Ground-state bootstrap of a loop of four Josephson junctions

Superconducting islands 1, 2 and 3 and the ground, 0, are joined by the junctions 1–2 (area 2), 1–3 (area 0.5, flux phase π), 2–0 (area 0.5) and 3–0 (area 0.5). A junction of the default area, 1, has capacitance C and Josephson energy 3, in units of e²/2C. A further capacitance 2C joins 2–0. H = 4nᵀc⁻¹n + V, where c is the capacitance matrix in units of C, nⱼ = −i ∂/∂φⱼ counts Cooper pairs, with no cut-off, and
  V = −1.5 cos φ₂ − 1.5 cos φ₃ + 1.5 cos(φ₁ − φ₃) − 6 cos(φ₁ − φ₂).
Bound the ground energy E₀ on both sides.

Bounds, including derived ones, are rounded outwards (lower ones down, upper ones up). Gaps and growth factors come from the printed numbers.

Here c = [2.5, −2, −0.5; −2, 4.5, 0; −0.5, 0, 1], so the charging energy is (144n₁² + 128n₁n₂ + 144n₁n₃ + 72n₂² + 64n₂n₃ + 232n₃²)/49. The ground state is invariant under (φ₁, φ₂, φ₃) → (−φ₁, −φ₂, −φ₃). For an angle θ, write i[H, θ] = 2κm with [θ, m] = i, and V′ = i[m, V]. The stationarity of m sin tθ is the recursion 2κt⟨m cos tθ m⟩ = ⟨V′ sin tθ⟩ − ½κt³⟨cos tθ⟩. For instance, at t = 1:
  θ = φ₁ − φ₃: κ = 232/49, m = (9n₁ + 4n₂ − 20n₃)/29, V′ = (12 sin φ₂ − 60 sin φ₃ − 87 sin(φ₁ − φ₃) + 60 sin(φ₁ − φ₂))/58
    ⟨m cos θ m⟩ = (−4263 + 2940⟨cos φ₁⟩ − 13456⟨cos(φ₁ − φ₃)⟩ + 2940⟨cos(φ₂ − φ₃)⟩ − 588⟨cos(φ₁ + φ₂ − φ₃)⟩ − 2940⟨cos(φ₁ − 2φ₃)⟩ + 588⟨cos(φ₁ − φ₂ − φ₃)⟩ + 4263⟨cos(2φ₁ − 2φ₃)⟩ − 2940⟨cos(2φ₁ − φ₂ − φ₃)⟩)/53824
  θ = φ₁ − φ₂: κ = 88/49, m = (10n₁ − n₂ + 5n₃)/11, V′ = (−3 sin φ₂ + 15 sin φ₃ − 15 sin(φ₁ − φ₃) + 132 sin(φ₁ − φ₂))/22
    ⟨m cos θ m⟩ = (6468 + 147⟨cos φ₁⟩ − 1936⟨cos(φ₁ − φ₂)⟩ − 735⟨cos(φ₂ − φ₃)⟩ − 735⟨cos(φ₁ − φ₂ + φ₃)⟩ + 735⟨cos(φ₁ − φ₂ − φ₃)⟩ − 147⟨cos(φ₁ − 2φ₂)⟩ + 735⟨cos(2φ₁ − φ₂ − φ₃)⟩ − 6468⟨cos(2φ₁ − 2φ₂)⟩)/7744

For a real periodic F, H is the local energy ε = (H exp F)/exp F plus a positive form in the operators ∂ⱼ − ∂ⱼF. Take
  F = 0.6 cos φ₂ + 0.2 cos φ₃ − 0.2 cos(φ₁ − φ₃) + cos(φ₁ − φ₂)
  ∂₁F = 0.2 sin(φ₁ − φ₃) − sin(φ₁ − φ₂)
  ∂₂F = −0.6 sin φ₂ + sin(φ₁ − φ₂)
  ∂₃F = −0.2 sin φ₃ − 0.2 sin(φ₁ − φ₃)
  ε = (−3312 + 80 cos φ₁ − 1515 cos φ₂ − 1355 cos φ₃ + 1355 cos(φ₁ − φ₃) − 10300 cos(φ₁ − φ₂) + 648 cos 2φ₂ + 192 cos(φ₂ + φ₃) + 208 cos(φ₂ − φ₃) + 232 cos 2φ₃ − 192 cos(φ₁ + φ₂ − φ₃) − 320 cos(φ₁ − 2φ₃) + 400 cos(φ₁ − φ₂ + φ₃) − 208 cos(φ₁ − φ₂ − φ₃) + 240 cos(φ₁ − 2φ₂) + 232 cos(2φ₁ − 2φ₃) − 400 cos(2φ₁ − φ₂ − φ₃) + 2200 cos(2φ₁ − 2φ₂))/2450
A sum of squares proves ε ≥ −5.42, so E₀ ≥ −5.42. With more harmonics,
  F = 0.64 cos φ₂ + 0.21 cos φ₃ − 0.21 cos(φ₁ − φ₃) + 1.47 cos(φ₁ − φ₂) − 0.04 cos 2φ₂ − 0.09 cos(2φ₁ − 2φ₂)
  ε = (−304281 − 1176 cos φ₁ − 59334 cos φ₂ − 61950 cos φ₃ − 288 cos 2φ₁ + 2352 cos(φ₁ + φ₂) + 61950 cos(φ₁ − φ₃) − 353388 cos(φ₁ − φ₂) + 8064 cos 2φ₂ + 10752 cos(φ₂ + φ₃) + 20118 cos(φ₂ − φ₃) + 12789 cos 2φ₃ + 2304 cos(2φ₁ − φ₂) − 10752 cos(φ₁ + φ₂ − φ₃) − 17640 cos(φ₁ − 2φ₃) + 30870 cos(φ₁ − φ₂ + φ₃) − 20118 cos(φ₁ − φ₂ − φ₃) + 18816 cos(φ₁ − 2φ₂) − 9216 cos 3φ₂ − 1344 cos(2φ₂ + φ₃) + 1344 cos(2φ₂ − φ₃) + 12789 cos(2φ₁ − 2φ₃) − 30870 cos(2φ₁ − φ₂ − φ₃) + 158499 cos(2φ₁ − 2φ₂) + 1344 cos(φ₁ + 2φ₂ − φ₃) − 3780 cos(φ₁ − 2φ₂ + φ₃) − 1344 cos(φ₁ − 2φ₂ − φ₃) − 2352 cos(φ₁ − 3φ₂) + 576 cos 4φ₂ − 3780 cos(2φ₁ − 2φ₂ + φ₃) + 3780 cos(2φ₁ − 2φ₂ − φ₃) − 2304 cos(2φ₁ − 3φ₂) + 3780 cos(3φ₁ − 2φ₂ − φ₃) − 58212 cos(3φ₁ − 3φ₂) + 288 cos(2φ₁ − 4φ₂) + 3564 cos(4φ₁ − 4φ₂))/122500
Now ε ≥ −5.01, so E₀ ≥ −5.01.

At level L, an operator O combines products of up to L of V's exponentials, and of up to L − 1 with one nⱼ. Every state has ⟨O†O⟩ ≥ 0, and the ground state is stationary and has ⟨O†[H, O]⟩ ≥ 0 too. The least and greatest ⟨H⟩ that they allow bound E₀, by exactly checked semidefinite duals. The gap is from the lower bound to the best trial energy, relative to the zero-point energy, E₀ − min V ≈ 3.82.

L | operators | lower, from ⟨O†O⟩ alone | lower | upper | gap | seconds
1 | 12 | −5.06 | −4.86 | none | 0.076 | 0.1
2 | 62 | −4.596 | −4.5751 | −2.74 | 0.0017 | 10

Trial states give E₀ ≤ −2.77 (a product state) and E₀ ≤ −4.5687 (all |nⱼ| ≤ 9). The bootstrap's upper bound can't pass about −3.75, the ground energy with n shifted by (0.5, 0.5, 0.5), whose commutators are the same. With constraints left out at level 2:

restriction | lower | distance from the best trial energy grows by
only multiples of one term's angle | −4.584 | ×2.4
⟨O†[H, O]⟩ ≥ 0 only at level 1, stationarity kept | −4.595 | ×4.1
no new operator uses φ₁ − φ₃ | −4.585 | ×2.5
no new operator uses φ₂ | −4.611 | ×6.6
no new operator uses φ₃ | −4.585 | ×2.5

The constraints bound other means too. The last two columns are uncertified.

mean of | certified at level 2, with ⟨H⟩ ≤ the trial energy | an optimum of ⟨O†O⟩ ≥ 0 at level 1 | product state
cos(φ₁ − φ₂) | [0.7984, 0.8042] | 0.80 | 0.58
cos(φ₁ − φ₃) | [−0.152, −0.120] | −0.23 | 0.064
cos φ₂ | [0.499, 0.574] | 0.54 | 0.82
cos φ₃ | [0.120, 0.152] | 0.23 | 0.090
n₁² | [0.575, 0.594] | 0.47 | 0.36
n₁n₂ | [−0.576, −0.557] | −0.46 | 0 within 10⁻⁴
n₃² | [0.030, 0.041] | 0.053 | 0.0041

O = −sin φ₂ + 0.1 sin φ₃ − 0.1 sin(φ₁ − φ₃) − 0.1 sin(φ₁ − φ₂) has zero mean, ⟨O[H, O]⟩ ≤ 0.888 and ⟨O²⟩ ≥ 0.489, so E₁ − E₀ ≤ 1.816 (diagonalization gives 1.614). With a flux phase of 0 on junction 1–3 instead, level 2 and a trial state put E₀ in [−5.1127, −5.1033], lower by at least 0.528. The harmonic approximation min V + ½Σω, with min V ≈ −8.385 and ω ≈ 1.90, 3.66, 4.73, gives −3.24, which is provably too high.